Five strictly correlated electrons in a row of two Gaussian dots

On a continuous line, the density ρ is a sum of normalized peaks, with weights 3.5 for exp(−0.5x²) and 1.5 for exp(−(x − 4)²). Pairs at distance d repel with w = 1/d. V is the least mean repulsion of any plan, a joint distribution of the five positions with density ρ.

Bounds on the repulsion are rounded outwards (lower ones down, upper ones up), but the terms of a sum to the nearest. Gaps come from the printed numbers.

Let N(x) be the mean number to the left of x. For falling, convex w, Seidl's plan is optimal (Colombo, De Pascale and Di Marino): draw t uniformly from (0, 1), and put the electrons where N(x) = t, t + 1, t + 2, t + 3 and t + 4. It keeps the count in every interval as steady as whole numbers allow. Here the electrons' territories meet at x = −0.57, 0.18, 1.07 and 3.70.

To bound its energy, cut t into K equal slices. Since w is convex, a pair's mean repulsion in a slice is at least w at its mean distance (Jensen), and at most the chord of w there, drawn across all distances that the positions' ranges allow (w at the least, if they are unbounded). For K = 5, with the chords from unrounded positions:
t | ranges of the positions | mean positions | repulsion ≥ | ≤
0 to 0.2 | −∞ to −1.58, −0.57 to −0.40, 0.18 to 0.33, 1.07 to 1.37, 3.70 to 3.94 | −2.01, −0.48, 0.25, 1.21, 3.82 | 0.654 + 0.442 + 0.311 + 0.172 + 1.370 + 0.592 + 0.233 + 1.042 + 0.280 + 0.383 ≥ 5.47 | 6.16
0.2 to 0.4 | −1.58 to −1.20, −0.40 to −0.25, 0.33 to 0.48, 1.37 to 1.89, 3.94 to 4.18 | −1.375, −0.328, 0.405, 1.595, 4.060 | 0.9551 + 0.5618 + 0.3367 + 0.1840 + 1.3643 + 0.5200 + 0.2279 + 0.8403 + 0.2736 + 0.4057 ≥ 5.66 | 5.92
0.4 to 0.6 | −1.20 to −0.95, −0.25 to −0.11, 0.48 to 0.65, 1.89 to 2.96, 4.18 to 4.44 | −1.070, −0.180, 0.567, 2.452, 4.306 | 1.124 + 0.611 + 0.284 + 0.186 + 1.339 + 0.380 + 0.223 + 0.531 + 0.267 + 0.539 ≥ 5.48 | 5.79
0.6 to 0.8 | −0.95 to −0.74, −0.11 to 0.04, 0.65 to 0.84, 2.96 to 3.41, 4.44 to 4.79 | −0.843, −0.036, 0.745, 3.208, 4.601 | 1.239 + 0.630 + 0.247 + 0.184 + 1.280 + 0.308 + 0.216 + 0.406 + 0.259 + 0.718 ≥ 5.48 | 5.70
0.8 to 1 | −0.74 to −0.57, 0.04 to 0.18, 0.84 to 1.07, 3.41 to 3.70, 4.79 to ∞ | −0.653, 0.108, 0.951, 3.557, 5.142 | 1.314 + 0.623 + 0.238 + 0.173 + 1.186 + 0.290 + 0.199 + 0.384 + 0.239 + 0.631 ≥ 5.27 | 5.77

Averaging over the slices, with the last upper bound standing for V in gap/V:
K | V ≥ | V ≤ | gap/V | time
1 | 5.23 | no bound | – | 0.03 s
2 | 5.42 | 8.00 | 47% | 0.01 s
5 | 5.472 | 5.868 | 7.2% | 0.03 s
20 | 5.495 | 5.528 | 0.60% | 0.1 s
100 | 5.49715 | 5.49970 | 0.046% | 0.4 s
500 | 5.497311 | 5.497589 | 0.0051% | 2 s

The dual certificate is the Kantorovich potential u, whose slope at x is the leftward force from the other electrons when one is at x. With u(−∞) = 0, uncertified and from unrounded positions:
x | ρ | N(x) | the others | u′ | u
−2.5 | 0.061 | 0.022 | −0.5, 0.2, 1.1, 3.7 | 0.50 | 1.33
−2 | 0.19 | 0.080 | −0.5, 0.2, 1.2, 3.8 | 0.77 | 1.64
−1.5 | 0.45 | 0.234 | −0.4, 0.4, 1.4, 4.0 | 1.24 | 2.14
−1 | 0.85 | 0.555 | −0.1, 0.6, 2.8, 4.4 | 1.84 | 2.90
−0.5 | 1.2 | 1.080 | −2.0, 0.2, 1.2, 3.8 | 1.80 | 3.93
0 | 1.4 | 1.750 | −0.8, 0.8, 3.3, 4.7 | 0.14 | 4.42
0.5 | 1.2 | 2.420 | −1.2, −0.2, 2.0, 4.2 | −1.66 | 4.03
1 | 0.85 | 2.945 | −0.6, 0.1, 3.6, 5.3 | −1.54 | 3.15
1.5 | 0.45 | 3.266 | −1.4, −0.4, 0.4, 4.0 | −1.05 | 2.48
2 | 0.20 | 3.424 | −1.2, −0.2, 0.5, 4.2 | −0.54 | 2.09
2.5 | 0.15 | 3.504 | −1.1, −0.2, 0.6, 4.3 | −0.18 | 1.92
3 | 0.33 | 3.613 | −0.9, −0.1, 0.7, 4.5 | 0.12 | 1.90
3.5 | 0.66 | 3.859 | −0.7, 0.1, 0.9, 4.9 | 0.20 | 2.00
4 | 0.85 | 4.250 | −1.5, −0.4, 0.4, 1.5 | −0.32 | 1.93
4.5 | 0.66 | 4.640 | −0.9, −0.1, 0.7, 3.1 | −0.64 | 1.71
5 | 0.31 | 4.882 | −0.7, 0.1, 0.9, 3.5 | −0.60 | 1.38
5.5 | 0.089 | 4.975 | −0.6, 0.2, 1.0, 3.7 | −0.41 | 1.13

Moving the peaks, with their shapes fixed (K = 200):
centres | V ≥ | V ≤
0, 2 | 7.4178 | 7.4191
0, 3 | 6.0920 | 6.0931
0, 6 | 4.99753 | 4.99854
0, 8 | 4.7714 | 4.7726